Temple and Schur bounds for Cu₃Mn₂ as an edge-capped cubane

Sites 1, 2, 4 are Cu²⁺ (s = 1/2); sites 3, 5 are Mn²⁺ (s = 5/2). H = Σ J Sᵢ·Sⱼ over 8 bonds (model values, cm⁻¹):
J = −24 on 1–4
J = 20 on 1–3, 1–5, 2–5, 3–4
J = −20 on 1–2, 2–4
J = 18 on 2–3
Bound E(S), the lowest energy of total spin S, and find the ground state's spin.

Bounds are rounded outwards (lower ones down, upper ones up), and the squared elements w and the terms of Schur's sum are rounded up. Errors and differences come from the printed numbers.

With S(…) summing spins, H is H₀ = −20 S₁·S₂ + 20 S₃·S₄ + 20 S(1,2)·S(3,4,5) plus V = −44 S₁·S₄ − 2 S₂·S₃ − 40 S₂·S₄. If S(1,2), S(3,4) and S(3,4,5) have spins a, b and c, H₀ has Kambe's levels ε = −20 a(a+1) + 10 b(b+1) − 10 c(c+1) + 10 S(S+1) − 80. Piece by piece,
  −44 S₁·S₄ ≥ −44×(1/2)×(1/2) = −11
  −2 S₂·S₃ ≥ −2×(1/2)×(5/2) = −2.5
  −40 S₂·S₄ ≥ −40×(1/2)×(1/2) = −10
So V ≥ −11 − 2.5 − 10 = −23.5.

By Weyl, a sector's nth level is at least its nth ε − 23.5; ρ is this bound for n = 2. Its first Kambe state has ⟨H⟩ = η ≥ E, where each bond of V adds J × projection factors × the dot product of the groups it joins. V's squared elements w to other states follow from 6j symbols, and only nonzero ones are listed. Temple gives E ≥ η − Σw/(ρ − η) if η < ρ. The Schur complement gives E ≥ L if L < ρ and Σ w/(ε − 23.5 − L) ≤ η − L.

S = 7/2, 8 multiplets: (a, b, c) = (1, 2, 9/2) at ε = −150, (1, 3, 9/2) at −90, (1, 2, 7/2) at −60, (0, 2, 7/2) at −20, …
  η = −150 − 44×(1/2)×(−2/27)×(−11/2) − 2×(1/2)×(14/27)×(−11/2) − 40×(1/2)×(−2/27)×(−11/2) = −4435/27, between −164.26 and −164.259, and ρ = −113.5.
  To (1, 3, 9/2) at −90: w = (−44 + 2 − 40)²×275/11664 < 158.6
  To (1, 2, 7/2) at −60: w = (−44 + 7×2 − 40)²×175/23328 < 36.76
  To (0, 2, 7/2) at −20: w = (−44 − 7×2 + 40)²×25/2592 = 3.125
  To (1, 3, 7/2) at 0: w = (−44 + 2 − 40)²×35/23328 < 10.09
  To (0, 3, 7/2) at 40: w = (−44 − 2 + 40)²×5/2592 < 0.06945
  Temple: E ≥ −164.26 − 208.64445/50.759 ≥ −168.38.
  Schur: L = −167.72 works, as 158.6/54.22 + 36.76/84.22 + 3.125/124.22 + 10.09/144.22 + 0.06945/184.22 ≤ 2.926 + 0.437 + 0.026 + 0.07 + 0.001 = 3.46 ≤ 3.46.

S = 5/2, 8 multiplets: (a, b, c) = (1, 2, 7/2) at ε = −130, (1, 3, 7/2) at −70, (1, 2, 5/2) at −60, (0, 2, 5/2) at −20, …
  η = −130 − 44×(1/2)×(−13/189)×(−9/2) − 2×(1/2)×(13/27)×(−9/2) − 40×(1/2)×(−13/189)×(−9/2) = −845/6, between −140.8334 and −140.8333, and ρ = −93.5.
  To (1, 3, 7/2) at −70: w = (−44 + 2 − 40)²×20/441 < 304.95
  To (1, 2, 5/2) at −60: w = (−44 + 7×2 − 40)²×5/392 = 62.5
  To (0, 2, 5/2) at −20: w = (−44 − 7×2 + 40)²×1/56 < 5.7858
  To (1, 3, 5/2) at 0: w = (−44 + 2 − 40)²×5/1176 < 28.589
  To (0, 3, 5/2) at 40: w = (−44 − 2 + 40)²×1/168 < 0.21429
  Temple: E ≥ −140.8334 − 402.03909/47.3333 ≥ −149.33.
  Schur: L = −147.72 works, as 304.95/54.22 + 62.5/64.22 + 5.7858/104.22 + 28.589/124.22 + 0.21429/164.22 ≤ 5.6244 + 0.9733 + 0.0556 + 0.2302 + 0.0014 = 6.8849 ≤ 6.8866.

Diagonalization certifies −165.97328 ≤ E(7/2) ≤ −165.97327. Errors from that upper end, relative to η − E ≈ −164.259 + 165.97327 = 1.71427, with Schur and Ritz keeping the lowest Kambe states exactly:
  Weyl: ≥ −173.5 (439%)
  Temple: ≥ −168.38 (140%)
  1 state: ≥ −167.72 (102%), ≤ −164.259 (100%)
  2 states: ≥ −166.007 (2.0%), ≤ −165.84 (7.8%)
  3 states: ≥ −165.9813 (0.47%), ≤ −165.938 (2.1%)
  5 states: ≥ −165.97334 (<0.01%), ≤ −165.97279 (0.028%)
Second-order perturbation theory, −164.259 − 158.6/60 − 36.76/90 − 3.125/130 − 10.09/150 − 0.06945/190 ≈ −167.40, is too low by 83% of η − E.

For other spins Weyl gives E(3/2) ≥ −133.5 from (1, 2, 5/2), E(9/2) ≥ −133.5 from (1, 3, 11/2), E(1/2) ≥ −113.5 from (1, 2, 3/2), and no less for the rest. So S = 7/2 is lowest, by between −147.72 + 165.97327 = 18.25327 and −140.8333 + 165.97328 = 25.13998 cm⁻¹.